A lower bound worked in full for the ethynylperoxy radical (HCCOO) with C1–O2 at 1.6 Å, (3e, 3o)

The model geometry is planar Cs, with these bond lengths in Å: O1–O2 1.32; C1–O2 1.31; C1–C2 1.21; C2–H 1.07. Angles: O2–C1–C2 180°, C1–C2–H 180°, O1–O2–C1 116°. From there C1–O2 is set to 1.6 Å, the pieces moving rigidly. H is the Coulomb Hamiltonian of 3 electrons in the 3 natural orbitals of a ²A″ CASSCF/cc-pVDZ solution, with 13 inner orbitals (11 a′, 2 a″) kept full.

Orbitals (Cs labels; main atomic weights):
1 (a′): σ(C1–O2); O2 2p 58%, C1 2p 25%
2 (a″): O1 2pπ
3 (a′): σ*(C1–O2); O2 2p 33%, C1 2p 31%, C1 2s 25%

With E_pq = Σ_σ a†_pσ a_qσ, and leaving out the constant energy of the nuclei and inner orbitals, H = Σ h_pq E_pq + ½ Σ (pq|rs)(E_pq E_rs − δ_qr E_ps). The integrals below, rounded to whole millihartrees (mEh), define this finite model, whose lower bounds say nothing about the continuum. Those not related to them by permutation symmetry are zero.
h₁₁ = −1707, h₂₂ = −1298, h₃₃ = −1140, h₁₃ = 140
(11|11) = 652, (22|22) = 752, (33|33) = 704, (11|22) = 344, (11|33) = 660, (22|33) = 336
(12|12) = 4, (13|13) = 209, (23|23) = 4
(11|13) = −58, (12|23) = −4, (13|22) = −81, (13|33) = −44

Enclose its lowest doublet energy E by a trial state and a certificate short enough to check.

Energy bounds are rounded outwards (lower ones down, upper ones up), and floors on eigenvalues and the certificate's constant are rounded down. Gaps come from the printed energies.

The determinant Φ with occupations |210⟩ has E₀ = 2h₁₁ + h₂₂ + (11|11) + 2(11|22) − (12|12) = −3376. These orthogonal functions have its spin:
E₃₁²Φ/2, with coupling to Φ (13|13) = 209, lies −2h₁₁ + 2h₃₃ − (11|11) + (33|33) − 2(11|22) + 2(22|33) + (12|12) − (23|23) = 1170 above it
On Φ and these, H − E₀ has the lower triangle [0; 209, 1170]. The coefficients 1, −0.17 give E ≤ −3376 − 37.247/1.0289 ≤ −3412.20. Full CI, which is numerically exact, gives E ≤ −3412.293, so the correlation energy E₀ − E is 36.293 mEh.

On 3 electrons, H is a sum over pairs of K = (h + h′)/2 + v, where h and h′ act on the pair's two electrons and v is their repulsion. A doublet has on average 1.5 singlet and 1.5 triplet pairs. Each costs at least K's lowest eigenvalue for its spin (the D condition). The normalized pair 11 has 2×(−1707)/2 + 652 = −1055.0, and 12 has (−1707 − 1298)/2 + 344 ± 4. Here are K's blocks, as rounded lower triangles, each with a floor on its eigenvalues that was proved by exact elimination.
Singlet 11, 13, 22, 33: [−1055.0; 17.0, −554.5; 4.0, −5.7, −546.0; 209.0, 36.8, 4.0, −436.0] ≥ −1119.1
Singlet 12, 23: [−1154.5; −15.0, −879.0] ≥ −1155.4
Triplet 12, 23: [−1162.5; 7.0, −887.0] ≥ −1162.7
Triplet 13: −972.5
So E ≥ −1.5×1155.4 − 1.5×1162.7 ≥ −3477.2, a gap of 179% of the correlation energy.

Holes give the Q condition. The full shell has the Fock elements F₁₁ = −1707 + 652 + 2×344 − 4 + 2×660 − 209 = 740, F₂₂ = −1298 + 752 + 2×344 − 4 + 2×336 − 4 = 806, F₃₃ = −1140 + 704 + 2×660 − 209 + 2×336 − 4 = 1343 and F₁₃ = −120, and the energy tr(h + F) = −1256. Its 3 holes have −F for h and the same repulsion, and form 1.5 singlet and 1.5 triplet pairs.
Singlet 11, 13, 22, 33: [−88.0; 2.8, −172.5; 4.0, −5.7, −54.0; 209.0, 22.6, 4.0, −639.0] ≥ −710.2
Singlet 12, 23: [−425.0; −25.0, −734.5] ≥ −736.6
Triplet 12, 23: [−433.0; 17.0, −742.5] ≥ −743.5
Triplet 13: −590.5
So E ≥ −1256 − 1.5×736.6 − 1.5×743.5 ≥ −3476.2, a gap of 176%.

Subtracting squares first does better. Let γ_pq = ⟨E_pq⟩ and Γ_pq,rs = Σ_στ ⟨a†_pσ a†_qτ a_sτ a_rσ⟩ = Γ_qp,sr = Γ_rs,pq in a real state, so that ⟨H⟩ = Σ h_pq γ_pq + ½ Σ (pr|qs) Γ_pq,rs. ‖B‖² is ⟨B†B⟩ summed over any spin components, P†_pq = a†_p↑a†_q↓ + a†_q↑a†_p↓ (one term if p = q), and σ_pq = a†_p σ a_q with Pauli's matrices.
s₁ = ‖P†₁₁ + 0.17P†₃₃ + 0.09P†₁₃‖² = 1.0451 − 1.0081γ₁₁ − 0.037γ₃₃ − 0.2106γ₁₃ + 0.5Γ₁₁,₁₁ + 0.0081Γ₁₃,₁₃ + 0.0081Γ₁₃,₃₁ + 0.01445Γ₃₃,₃₃ + 0.18Γ₁₁,₁₃ + 0.17Γ₁₁,₃₃ + 0.0306Γ₁₃,₃₃
s₂ = ‖σ₁₃ − 0.17σ₃₁ + 0.02σ₂₂‖² = 0.0867γ₁₁ + 0.0012γ₂₂ + 3γ₃₃ − 2.0578Γ₁₃,₁₃ − 1.0289Γ₁₃,₃₁ − 0.0012Γ₂₂,₂₂ + 1.02Γ₁₁,₃₃ − 0.0664Γ₁₂,₂₃ − 0.0332Γ₁₂,₃₂

In ⟨H⟩ − 172.1s₁ − 130.7s₂, these coefficients change:
constant: −1.0451×172.1 ≥ −179.87
γ₁₁: −1707 + 1.0081×172.1 − 0.0867×130.7 ≈ −1544.84
γ₂₂: −1298 − 0.0012×130.7 ≈ −1298.16
γ₃₃: −1140 + 0.037×172.1 − 3×130.7 ≈ −1525.73
γ₁₃: 280 + 0.2106×172.1 ≈ 316.24
Γ₁₁,₁₁: 326 − 0.5×172.1 = 239.95
Γ₁₃,₁₃: 660 − 0.0081×172.1 + 2.0578×130.7 ≈ 927.56
Γ₁₃,₃₁: 209 − 0.0081×172.1 + 1.0289×130.7 ≈ 342.08
Γ₂₂,₂₂: 376 + 0.0012×130.7 ≈ 376.16
Γ₃₃,₃₃: 352 − 0.01445×172.1 ≈ 349.51
Γ₁₁,₁₃: −116 − 0.18×172.1 ≈ −146.98
Γ₁₁,₃₃: 209 − 0.17×172.1 − 1.02×130.7 ≈ 46.43
Γ₁₂,₂₃: −8 + 0.0664×130.7 ≈ 0.68
Γ₁₂,₃₂: −162 + 0.0332×130.7 ≈ −157.66
Γ₁₃,₃₃: −88 − 0.0306×172.1 ≈ −93.27
Sharing each, unrounded, among its equal moments gives new integrals, and a new K.
Singlet 11, 13, 22, 33: [−1064.94; 7.88, −265.64; 4.00, −5.66, −545.84; 46.43, 45.86, 4.00, −826.71] ≥ −1073.69
Singlet 12, 23: [−1073.50; 0.57, −1071.94] ≥ −1073.69
Triplet 12, 23: [−1081.50; 0.11, −1079.94] ≥ −1081.51
Triplet 13: at least −949.81
So E ≥ −179.87 − 1.5×1073.69 − 1.5×1081.51 = −3412.67, a gap of 1.0%, and with the short trial state −3412.67 ≤ E ≤ −3412.20.

What each square buys, with the weights optimized afresh each time:
square | E ≥ with those up to it | E ≥ with all but it
s₁ | −3434.6 | −3477.0
s₂ | −3412.7 | −3434.6

A semidefinite program over all squares of aa, a†a† and a†a (DQG) certifies −3412.305 (a gap of 0.033%, in 0.05 s). Adding T1 and T2′, the sums of two squares of cubic operators whose three-electron terms cancel, gives −3412.294 (exact but for rounding).